A local energy with a node for a linear rotor in an axial field

(a) A linear rotor has H = L² + V with V = −4 cos²θ, in units of its rotational constant. E₀ < E₁ < … are its levels with L_z = 2. Bound the excited level E₁.
(b) As in (a), with V = −6 cos²θ.
(c) As in (a), with V = −16 cos²θ.

Bounds are rounded outwards (lower ones down, upper ones up). Gaps and percentages come from the rounded numbers as printed.

(a) Writing ψ = f(θ) sin²θ e^(2iϕ) turns H into −∇² + V on f, where ∇²f = f″ + 5f′ cot θ, with weight sin⁵θ, and V gains the constant 6. With c = cos θ ∈ [−1, 1] and the constant 6 included, V = 6 − 4c².

Let ξ = P exp(−∫W dθ) have one node in 0 < θ < π. States that vanish at ξ's node form a subspace of codimension one, on which Barta's argument works on each side, so E₁ ≥ inf U with U = Hξ/ξ = V + div W − W² + (2WP′ − ∇²P)/P and div W = W′ + 5W cot θ. W is chosen to cancel the pole, and primes mean d/dθ.

Take P = c and W = 0. Then
  2WP′ − ∇²P = 6c
  V + div W − W² = 6 − 4c²
  U = 12 − 4c²
  U − 8 = 4 − 4c² = 4(1 − c²) ≥ 0
so E₁ ≥ 8.

Take P = c and W = (9c/20) sin θ. Then
  2WP′ − ∇²P = 9c³/10 + 51c/10 = (9c²/10 + 51/10)c
  V + div W − W² = 81c⁴/400 − 421c²/400 + 111/20
  U = 81c⁴/400 − 61c²/400 + 213/20
  U − 531/50 = 81c⁴/400 − 61c²/400 + 3/100 = (81/400)(c² − 61/162)² + 167/129600 ≥ 0
so E₁ ≥ 531/50 = 10.62.

Upper bound. The eigenvalues of H on any two-dimensional subspace, its Ritz values, lie above E₀ and E₁ in turn. Take φ = 1 and the orthogonal χ = c. Matrix elements are taken as (g, Hh) = ∫(g′h′ + Vgh). Averaging over the normalized measure, ⟨cⁿ⁺²⟩/⟨cⁿ⟩ = (n + 1)/(n + 7) and odd moments vanish, so ⟨c²⟩ = 1/7 and ⟨c⁴⟩ = 1/21. Then
  (φ, Hφ) = ⟨−4c² + 6⟩ = −4/7 + 6 = 38/7
  (φ, Hχ) = ⟨−4c³ + 6c⟩ = 0
  (χ, Hχ) = ⟨−4c⁴ + 5c² + 1⟩ = −4/21 + 5/7 + 1 = 32/21
  ‖χ‖² = ⟨c²⟩ = 1/7
The Ritz values solve (E − 38/7)(E − 32/3) = 0, so E₀ ≤ 38/7 < 5.429 and E₁ ≤ 32/3 < 10.667.

So 10.620 ≤ E₁ ≤ 10.667, a gap of 0.90% of the spacing E₁ − E₀ (5.23). Numerically (uncertified) E₁ ≈ 10.6300. On the same scale the lower bounds 8.000 and 10.620 miss it by 50% and 0.19%, and the upper by 0.71%.

(b) With c = cos θ ∈ [−1, 1] and the constant 6 included, V = 6 − 6c².

Take P = c and W = 0. Then
  2WP′ − ∇²P = 6c
  V + div W − W² = 6 − 6c²
  U = 12 − 6c²
  U − 6 = 6 − 6c² = 6(1 − c²) ≥ 0
so E₁ ≥ 6.

Take P = c and W = (17c/25) sin θ. Then
  2WP′ − ∇²P = 34c³/25 + 116c/25 = (34c²/25 + 116/25)c
  V + div W − W² = 289c⁴/625 − 1064c²/625 + 133/25
  U = 289c⁴/625 − 214c²/625 + 249/25
  U − 1237/125 = 289c⁴/625 − 214c²/625 + 8/125 = (289/625)(c² − 107/289)² + 111/180625 ≥ 0
so E₁ ≥ 1237/125 = 9.896.

Upper bound. Take φ = 1 and the orthogonal χ = c. Averaging over the normalized measure, ⟨cⁿ⁺²⟩/⟨cⁿ⟩ = (n + 1)/(n + 7) and odd moments vanish, so ⟨c²⟩ = 1/7 and ⟨c⁴⟩ = 1/21. Then
  (φ, Hφ) = ⟨−6c² + 6⟩ = −6/7 + 6 = 36/7
  (φ, Hχ) = ⟨−6c³ + 6c⟩ = 0
  (χ, Hχ) = ⟨−6c⁴ + 5c² + 1⟩ = −2/7 + 5/7 + 1 = 10/7
  ‖χ‖² = ⟨c²⟩ = 1/7
The Ritz values solve (E − 36/7)(E − 10) = 0, so E₀ ≤ 36/7 < 5.143 and E₁ ≤ 10.

So 9.896 ≤ E₁ ≤ 10.000, a gap of 2.1% of the spacing E₁ − E₀ (4.85). Numerically (uncertified) E₁ ≈ 9.9165. On the same scale the lower bounds 6.000 and 9.896 miss it by 81% and 0.42%, and the upper by 1.7%.

(c) With c = cos θ ∈ [−1, 1] and the constant 6 included, V = 6 − 16c².

Take P = c and W = (7c/4) sin θ. Then
  2WP′ − ∇²P = 7c³/2 + 5c/2 = (7c²/2 + 5/2)c
  V + div W − W² = 49c⁴/16 − 109c²/16 + 17/4
  U = 49c⁴/16 − 53c²/16 + 27/4
  U − 35/6 = 49c⁴/16 − 53c²/16 + 11/12 = (49/16)(c² − 53/98)² + 197/9408 ≥ 0
so E₁ ≥ 35/6 > 5.83.

Upper bound. Take φ = 1 and the orthogonal χ = c. Averaging over the normalized measure, ⟨cⁿ⁺²⟩/⟨cⁿ⟩ = (n + 1)/(n + 7) and odd moments vanish, so ⟨c²⟩ = 1/7 and ⟨c⁴⟩ = 1/21. Then
  (φ, Hφ) = ⟨−16c² + 6⟩ = −16/7 + 6 = 26/7
  (φ, Hχ) = ⟨−16c³ + 6c⟩ = 0
  (χ, Hχ) = ⟨−16c⁴ + 5c² + 1⟩ = −16/21 + 5/7 + 1 = 20/21
  ‖χ‖² = ⟨c²⟩ = 1/7
The Ritz values solve (E − 26/7)(E − 20/3) = 0, so E₀ ≤ 26/7 < 3.72 and E₁ ≤ 20/3 < 6.67.

So 5.83 ≤ E₁ ≤ 6.67, a gap of 28% of the spacing E₁ − E₀ (3.02). Numerically (uncertified) E₁ ≈ 6.046. On the same scale the lower bound misses it by 7.2%, and the upper by 21%.